48 particles with the Gaussian core exp(−4r²) in a periodic 2D cell

48 identical classical particles lie in a periodic cell of area 48, which is a rhombus with cos γ = 1/4. They and their images interact by v(r) = exp(−4r²). Enclose e₀, the least value of the energy per particle e.

Bounds, including those on the frustration, are rounded outwards (lower ones down, upper ones up). Gaps come from the printed bounds.

The edges are 7.041, 7.041, and the wave exp(2πik·x) with indices (n₁ n₂) has k² = q/92.952, where q = 2n₁² + 2n₂² − n₁n₂. Take Ewald's split v = s + w with s = v and w = 0, as this Gaussian is narrow, and let a hat denote the Fourier transform. Then e = b + ½ Σ s(r) + ½ Σ m ŵ(k). The first sum is over a particle's partners and images, averaged over particles, and the second over k ≠ 0, with m = |Σ exp(2πik·x)|²/2304. The constant is b = [ŵ(0) − w(0)]/2 = 0. Both sums are nonnegative, so e₀ ≥ 0.

A Bravais lattice fits if its reciprocal basis has integer indices with determinant ±48. The best found are:
basis | q | first three r (partners) | ½ Σ s | e, at most
(1 −7) (7 −1) | 107, 107 | 1.073 (4), 1.078 (2), 1.855 (2) | 0.029600152 | 0.02960016
(7 4) (5 −4) | 102, 102 | 1.048 (4), 1.136 (2), 1.76 (2) | 0.030541 | 0.030541
(7 2) (3 −6) | 92, 108 | 0.995 (2), 1.078 (2), 1.173 (2) | 0.03273 | 0.03273
(2 −6) (7 3) | 92, 95 | 0.995 (2), 1.011 (2), 1.34 (2) | 0.036744 | 0.03675
None of 304 numerical descents beats the first.

Following Delsarte and Yudin, move a function g(x) = Σ g_k cos(2πk·x)/48 from the first sum to the second. Both stay nonnegative if g lies below s summed over images and g_k ≥ −ŵ(k), and the bound rises by [g₀ − g(0)]/2. Linear programs find g, and Taylor bounds on boxes prove the inequality. Gaps are relative to the 0.0296 between b and the upper bound. The relaxed (dual) optimum can give an unused wave an impossible m ≤ −0.002, and the first with k² < 5.5 is named.
q up to | waves | lower bound | gap | violated | seconds
30 | 46 | 0.0027 | 91% | m(3 −2) = −0.30 | 0.2
62 | 102 | 0.02400 | 19% | m(5 −2) = −0.38 | 0.5
102 | 170 | 0.028977 | 2.1% | m(6 −4) = −0.088 | 0.7
207 | 336 | 0.0295042 | 0.32% | m(7 −6) = −0.15 | 1.4
305 | 498 | 0.0295457 | 0.18% | – | 1.2
467 | 754 | 0.02959942 | 0.0025% | – | 7.1 (second of two passes)
So 0.02959942 ≤ e₀ ≤ 0.02960016. The smallest gaps also reflect the solver's tolerance, which tightens from row to row.

Some waves of the best certificate, with m averaged over those related by symmetry (uncertified; 0 means zero within the solvers' tolerance):
indices | number | q | k | g_k | m, relaxed | m, trial
(1 0) | 4 | 2 | 0.147 | 0.255 | 0 | 0
(1 1) | 2 | 3 | 0.180 | 0.245 | 0 | 0
(1 −1) | 2 | 5 | 0.232 | 0.228 | 0 | 0
(5 −3) | 4 | 83 | 0.945 | 0.0022 | 0 | 0
(6 −2) | 4 | 92 | 0.995 | 0.00057 | 0 | 0
(6 5) | 4 | 92 | 0.995 | 0.00033 | 0 | 0
(7 2) | 4 | 92 | 0.995 | 6.0×10⁻⁵ | 0 | 0
(7 1) | 4 | 93 | 1.000 | 1.2×10⁻⁶ | 0 | 0
(7 3) | 4 | 95 | 1.011 | 7.7×10⁻⁷ | 0 | 0
(7 0) | 4 | 98 | 1.027 | 3.9×10⁻⁷ | 0 | 0
(5 −4) | 4 | 102 | 1.048 | 3.2×10⁻⁷ | 0 | 0
(7 4) | 4 | 102 | 1.048 | 2.4×10⁻⁷ | 0 | 0
(7 −1) | 4 | 107 | 1.073 | 0 | 1 | 1
(6 −3) | 4 | 108 | 1.078 | 2.6×10⁻⁷ | 0 | 0
(6 6) | 2 | 108 | 1.078 | 0 | 1 | 1
(7 5) | 4 | 113 | 1.103 | 2.5×10⁻⁷ | 0 | 0
(7 −2) | 4 | 120 | 1.136 | 5.6×10⁻⁷ | 0 | 0
(8 2) | 4 | 120 | 1.136 | 4.0×10⁻⁷ | 0 | 0
(8 1) | 4 | 122 | 1.146 | 4.0×10⁻⁷ | 0 | 0
(8 3) | 4 | 122 | 1.146 | 2.7×10⁻⁶ | 0 | 0

The infinite triangular crystal has e = 0.029596724. This cell provably frustrates it, by between 2.6×10⁻⁶ and 3.5×10⁻⁶ per particle.